An electron in an orthorhombic nanocrystal with 18 facets

In nm, the crystal is cut out by x ≤ 4, y ≤ 4, z ≤ 3, y + z ≤ 5 and x + y + z ≤ 7, with their images under all sign changes. Bound the lowest eigenvalue λ of the continuum −∇² with hard walls, and the confinement energy 38.1λ/m meV for an effective mass of m = 0.04 electron masses.

Bounds are rounded outwards (lower ones down, upper ones up). Gaps, percentages and energies in meV come from the printed bounds.

facet | copies | corners | area | distance from (0, 0, 0) | copies×area/distance
x = 4 | 2 | (4, 0, −3), (4, 3, 0), (4, 0, 3), (4, −3, 0) | 18 | 4 | 9
y = 4 | 2 | (−2, 4, −1), (−3, 4, 0), (−2, 4, 1), (2, 4, 1), (3, 4, 0), (2, 4, −1) | 10 | 4 | 5
z = 3 | 2 | (−2, −2, 3), (2, −2, 3), (4, 0, 3), (2, 2, 3), (−2, 2, 3), (−4, 0, 3) | 24 | 3 | 16
y + z = 5 | 4 | (−2, 4, 1), (−2, 2, 3), (2, 2, 3), (2, 4, 1) | 8√2 | 5√2/2 | 64/5
x + y + z = 7 | 8 | (4, 3, 0), (3, 4, 0), (2, 4, 1), (2, 2, 3), (4, 0, 3) | 11√3/2 | 7√3/3 | 132/7

The volume is 48 + 80/3 + 48 + 160/3 + 308/3 = 836/3, and a ball of that volume has a lower level (Faber–Krahn), so λ ≥ 0.6011. A trial state that is constant on scaled copies of the surface gives λ ≤ π²Σ(area/distance)/(3×volume) ≈ π²×61.6571/(3×278.667), at most 0.7280.

The section at height z or −z has the area S = 62 − 4z − 2z² for 0 ≤ z ≤ 1 and 72 − 16z for 1 ≤ z ≤ 3. By Faber–Krahn in the plane it costs at least V = (2.4048255…)²π/S, so the lowest level of −f″ + Vf is a lower bound. With each slab's least V, integrate −f″ + Vf = 0.604f downwards from f(3) = 0:

down to z | largest S | V ≥ | −f′/f
2.8 | 27.20 | 0.667 | 5.00
2.6 | 30.40 | 0.597 | 2.50
2.4 | 33.60 | 0.540 | 1.66
2.2 | 36.80 | 0.493 | 1.23
2 | 40.00 | 0.454 | 0.961
1.8 | 43.20 | 0.420 | 0.775
1.6 | 46.40 | 0.391 | 0.634
1.4 | 49.60 | 0.366 | 0.520
1.2 | 52.80 | 0.344 | 0.424
1 | 56.00 | 0.324 | 0.339
0.8 | 57.52 | 0.315 | 0.263
0.6 | 58.88 | 0.308 | 0.193
0.4 | 60.08 | 0.302 | 0.127
0.2 | 61.12 | 0.297 | 0.064
0 | 62.00 | 0.293 | 0.0017

With no node and f still growing at the middle, λ ≥ 0.604. Among states even under x → −x, y → −y and z → −z, Liu's Crouzeix–Raviart bound (9530 faces) puts the first two levels above 0.618 and 1.68. Given the second, Lehmann–Goerisch turns each Ritz upper bound into a lower one, here with polynomials on 77 tetrahedra:

degree | functions | lower | upper | gap/upper | time
2 | 108 | 0.645 | 0.657 | 1.8% | 30 ms
3 | 356 | 0.64953 | 0.65018 | 0.10% | 40 ms
4 | 836 | 0.64975 | 0.64990 | 0.023% | 0.1 s
6 | 2800 | 0.649811 | 0.649832 | 0.0032% | 0.7 s

With 0.649811 ≤ λ ≤ 0.649832, the energy is 618.944 to 618.965 meV, of which Faber–Krahn proves 93% and the slices 93%. The lowest level that is odd under x → −x lies in [1.15902, 1.15936], by the same method, so it is 485.00 to 485.35 meV higher. The lowest level that is odd under y → −y lies in [1.24961, 1.25009], by the same method, so it is 571.28 to 571.77 meV higher. The lowest level that is odd under z → −z lies in [1.55096, 1.55164], by the same method, so it is 858.32 to 859.00 meV higher.